Lowest level of an undecomino with free and attractive walls

· · A · · ·
B · C D · ·
E F G H I J
· · · K · ·

In the union of these 11 unit squares, a particle has the energy ∫|∇ψ|² + ∮αψ², so that ∂ψ/∂n + αψ = 0 on the boundary. Here α = −1 along the top of D; and α = 0 (free, or Neumann) on every other wall. Bound the lowest eigenvalue λ, in the continuum. Also bound s = ∫ψ² over the wall with α = −1, for the normalized ground state.

Bounds are rounded outwards (lower ones down, upper ones up). Gaps and the bounds on s come from the printed numbers.

A constant ψ gives λ ≤ (−1×1)/11 = −1/11. Along a straight run of squares, the energy per unit probability is at least the lowest level of an interval with the same length and end coefficients.

direction | runs | length | α at the ends | level ≥
along x | A, B, K | 1 | 0, 0 | 0
along x | CD | 2 | 0, 0 | 0
along x | EFGHIJ | 6 | 0, 0 | 0
along y | ACG | 3 | 0, 0 | 0
along y | BE | 2 | 0, 0 | 0
along y | DHK | 3 | −1, 0 | −1.010
along y | F, I, J | 1 | 0, 0 | 0

No square's two runs are cheaper than D's, so slicing gives λ ≥ −1.01.

From above, try a piecewise bilinear ψ with these corner values:

 ·  ·  9  8  ·  ·  ·
 3  3  8 11 20  ·  ·
 3  3  6  8  7  4  4
 3  4  5  5  5  5  4
 ·  ·  ·  5  5  ·  ·

Summed over A to K, ∫|∇ψ|² = (28 + 0 + 76 + 580 + 4 + 28 + 34 + 40 + 24 + 4 + 0)/6 = 409/3 and ∫ψ² = (2926 + 324 + 2488 + 5026 + 382 + 742 + 1312 + 1426 + 1002 + 652 + 900)/36 = 4295/9. The integral of ψ² is 247 where α = −1. So λ ≤ −996/4295 ≤ −0.2318.

Hersch's method gives each shared edge its own number p, and adds p∫ψ² over that edge to the energy on one side and −p∫ψ² on the other, which changes nothing in total. Each square then separates into intervals with these Robin coefficients at their ends (α at walls), and λ is at least the lowest square's level. The table gives each interval's two coefficients and its ground state, with rounded constants and coordinates measured within the square, and adds up the exact levels, each rounded down.

square | x ends: ground state | y ends: ground state | level ≥
A | (0, 0): 1 | (−0.33, 0): cosh(0.608(1−y)) | −0.370
B | (0, 0): 1 | (−0.33, 0): cosh(0.608(1−y)) | −0.370
C | (0, −0.89): cosh(1.11x) | (0.6, 0.33): cos(0.921y − 0.58) | −1.228 + 0.848 = −0.380
D | (0.89, 0): cos(0.824(1−x)) | (0.83, −1): cosh(1.03y + 1.1) | 0.678 − 1.057 = −0.379
E | (0, −0.55): cosh(0.817x) | (0, 0.33): cos(0.545y) | −0.668 + 0.296 = −0.372
F | (0.55, −0.59): cosh(0.608x + 1.5) | (0, 0): 1 | −0.370
G | (0.59, −0.1): cos(0.608x − 0.77) | (0, −0.6): cosh(0.861y) | 0.369 − 0.742 = −0.373
H | (0.1, 0.51): cos(0.739x − 0.13) | (0.33, −0.83): cosh(0.958y + 0.36) | 0.545 − 0.919 = −0.374
I | (−0.51, 0.33): cosh(0.608(1−x) + 0.61) | (0, 0): 1 | −0.370
J | (−0.33, 0): cosh(0.608(1−x)) | (0, 0): 1 | −0.370
K | (0, 0): 1 | (0, −0.33): cosh(0.608y) | −0.370

Hence λ ≥ −0.380, set by C. Subdividing tightens this. Each row below uses the optimal p on its grid for the lower bound, and Rayleigh–Ritz with piecewise biquadratic functions for the upper one. Graded parts grow as 1:3:5:… from both ends.

parts per side | numbers p | functions | lower | upper | gap/(−upper) | time
1 | 11 | 67 | −0.375 | −0.305 | 23% | 10 ms
2 equal | 66 | 221 | −0.344 | −0.314 | 9.6% | 30 ms
4 graded | 308 | 793 | −0.3272 | −0.3189 | 2.6% | 50 ms
8 graded | 1320 | 2993 | −0.3220 | −0.3197 | 0.72% | 0.2 s
16 graded | 5456 | 11617 | −0.32046 | −0.31989 | 0.18% | 0.7 s

If α = −1 is changed to β, the old ground state shows that the new level is at most −0.31989 + (β + 1)s.

β | lower | upper | hence
−1.5 | −1.0812 | −1.0779 | s ≤ 1.53
−1.1 | −0.4183 | −0.4168 | s ≤ 0.985
−0.9 | −0.24460 | −0.24391 | s ≥ 0.752
−0.5 | −0.07616 | −0.07605 | s ≥ 0.487

The best biquadratic trial state has s = 0.858.